A Robin wall in a quadratic potential

(a) A particle on x > 0, with ψ′(0) = (1/2)ψ(0), has H = −d²/dx² + V with V = 2x² (ħ²/2m = 1). Enclose its lowest energy E₀.
(b) As in (a), with V = 9x².

Bounds are rounded outwards (lower ones down, upper ones up). Gaps and percentages come from the rounded numbers as printed.

(a) The energy is ∫(ψ′² + Vψ²) + (1/2)ψ(0)². Completing the square with any W gives ∫((ψ′ + Wψ)² + Uψ²), with U = V + W′ − W², plus a boundary term. The boundary term is (W(0) + 1/2)ψ(0)², so W(0) = −1/2 gives E₀ ≥ inf U.

With W = ax − 1/2, inf U is largest near a = 1.41. For W = 4x/3 − 1/2, U = 2x² + 4/3 − (16x²/9 − 4x/3 + 1/4), and
  U − 13/12 = 2x²/9 + 4x/3 ≥ 0
so E₀ ≥ 13/12 > 1.083.

With W = ax/(x + 2) − 1/2, inf U is largest near a = 4.54. For W = 9x/(2(x + 2)) − 1/2, U = 2x² + 9/(x + 2)² − (4x − 1)²/(x + 2)², and
  (x + 2)²(U − 7/4) = 2x⁴ + 8x³ − 39x²/4 + x + 1 = (x − 5/8)²(2x² + 21x/2 + 64/25) + 27x²/800 + 63x/640 ≥ 0
so E₀ ≥ 7/4 = 1.75.

With W = ax/(x + 5) − 1/2, inf U is largest near a = 10.6. For W = 21x/(2(x + 5)) − 1/2, U = 2x² + 105/(2(x + 5)²) − 25(4x − 1)²/(4(x + 5)²), and
  (x + 5)²(U − 37/20) = 2x⁴ + 20x³ − 1037x²/20 + 63x/2 = 2x²(x − 1)² + 24x(x − 9/8)² + 3x²/20 + 9x/8 ≥ 0
so E₀ ≥ 37/20 = 1.85.

Upper bound. In this form of the energy a trial state needs no condition at 0. Take ψ = (1 + 3x)φ with φ = e^(−2x), so that ψ′/φ = 1 − 6x. Averaging over the normalized φ², ⟨xⁿ⁺¹⟩/⟨xⁿ⟩ = (n + 1)/4, so ⟨x⟩ = 1/4, ⟨x²⟩ = 1/8, ⟨x³⟩ = 3/32 and ⟨x⁴⟩ = 3/32. Then
  norm = ⟨9x² + 6x + 1⟩ = 9/8 + 3/2 + 1 = 29/8
  kinetic = ⟨36x² − 12x + 1⟩ = 9/2 − 3 + 1 = 5/2
  potential = ⟨18x⁴ + 12x³ + 2x²⟩ = 27/16 + 9/8 + 1/4 = 49/16
Also ψ(0)²/∫φ² = 4, so E₀ ≤ (5/2 + 49/16 + 2)/(29/8) = 121/58 < 2.087.

Take ψ = (1 + 3x + 8x²)φ with φ = e^(−3x), so that ψ′/φ = 7x − 24x². Averaging over the normalized φ², ⟨xⁿ⁺¹⟩/⟨xⁿ⟩ = (n + 1)/6, so ⟨x⟩ = 1/6, ⟨x²⟩ = 1/18, ⟨x³⟩ = 1/36, ⟨x⁴⟩ = 1/54, ⟨x⁵⟩ = 5/324 and ⟨x⁶⟩ = 5/324. Then
  norm = ⟨64x⁴ + 48x³ + 25x² + 6x + 1⟩ = 32/27 + 4/3 + 25/18 + 1 + 1 = 319/54
  kinetic = ⟨576x⁴ − 336x³ + 49x²⟩ = 32/3 − 28/3 + 49/18 = 73/18
  potential = ⟨128x⁶ + 96x⁵ + 50x⁴ + 12x³ + 2x²⟩ = 160/81 + 40/27 + 25/27 + 1/3 + 1/9 = 391/81
Also ψ(0)²/∫φ² = 6, so E₀ ≤ (73/18 + 391/81 + 3)/(319/54) = 175/87 < 2.012.

So 1.850 ≤ E₀ ≤ 2.012, a gap of 8.2% of the zero-point energy. Numerically (uncertified) E₀ ≈ 1.9860. On the same scale the lower bounds 1.083, 1.750 and 1.850 miss it by 45%, 12% and 6.8%, and the upper bounds 2.087 and 2.012 by 5.1% and 1.3%.

(b) The boundary term is (W(0) + 1/2)ψ(0)², so W(0) = −1/2 gives E₀ ≥ inf U.

With W = ax − 1/2, inf U is largest near a = 3.00. For W = 3x − 1/2, U = 9x² + 3 − (9x² − 3x + 1/4), and
  U − 11/4 = 3x ≥ 0
so E₀ ≥ 11/4 = 2.75.

With W = ax/(x + 2) − 1/2, inf U is largest near a = 8.28. For W = 8x/(x + 2) − 1/2, U = 9x² + 16/(x + 2)² − (15x − 2)²/(4(x + 2)²), and
  (x + 2)²(U − 7/2) = 9x⁴ + 36x³ − 95x²/4 + x + 1 = (x − 3/8)²(9x² + 171x/4 + 451/64) + 35x/128 + 37/4096 ≥ 0
so E₀ ≥ 7/2 = 3.5.

With W = ax/(x + 5) − 1/2, inf U is largest near a = 19.8. For W = 79x/(4(x + 5)) − 1/2, U = 9x² + 395/(4(x + 5)²) − (77x − 10)²/(16(x + 5)²), and
  (x + 5)²(U − 59/16) = 9x⁴ + 90x³ − 597x²/4 + 475x/8 + 5/16 = (x − 3/4)²(9x² + 207x/2 + 5/9) + 55x²/144 + 191x/96 ≥ 0
so E₀ ≥ 59/16 > 3.687.

Upper bound. Take ψ = (1 + 4x)φ with φ = e^(−3x), so that ψ′/φ = 1 − 12x. Averaging over the normalized φ², ⟨xⁿ⁺¹⟩/⟨xⁿ⟩ = (n + 1)/6, so ⟨x⟩ = 1/6, ⟨x²⟩ = 1/18, ⟨x³⟩ = 1/36 and ⟨x⁴⟩ = 1/54. Then
  norm = ⟨16x² + 8x + 1⟩ = 8/9 + 4/3 + 1 = 29/9
  kinetic = ⟨144x² − 24x + 1⟩ = 8 − 4 + 1 = 5
  potential = ⟨144x⁴ + 72x³ + 9x²⟩ = 8/3 + 2 + 1/2 = 31/6
Also ψ(0)²/∫φ² = 6, so E₀ ≤ (5 + 31/6 + 3)/(29/9) = 237/58 < 4.087.

Take ψ = (1 + 4x + 12x²)φ with φ = e^(−4x), so that ψ′/φ = 8x − 48x². Averaging over the normalized φ², ⟨xⁿ⁺¹⟩/⟨xⁿ⟩ = (n + 1)/8, so ⟨x⟩ = 1/8, ⟨x²⟩ = 1/32, ⟨x³⟩ = 3/256, ⟨x⁴⟩ = 3/512, ⟨x⁵⟩ = 15/4096 and ⟨x⁶⟩ = 45/16384. Then
  norm = ⟨144x⁴ + 96x³ + 40x² + 8x + 1⟩ = 27/32 + 9/8 + 5/4 + 1 + 1 = 167/32
  kinetic = ⟨2304x⁴ − 768x³ + 64x²⟩ = 27/2 − 9 + 2 = 13/2
  potential = ⟨1296x⁶ + 864x⁵ + 360x⁴ + 72x³ + 9x²⟩ = 3645/1024 + 405/128 + 135/64 + 27/32 + 9/32 = 10197/1024
Also ψ(0)²/∫φ² = 8, so E₀ ≤ (13/2 + 10197/1024 + 4)/(167/32) = 20949/5344 < 3.921.

So 3.687 ≤ E₀ ≤ 3.921, a gap of 6.0% of the zero-point energy. Numerically (uncertified) E₀ ≈ 3.8747. On the same scale the lower bounds 2.750, 3.500 and 3.687 miss it by 29%, 9.7% and 4.8%, and the upper bounds 4.087 and 3.921 by 5.5% and 1.2%.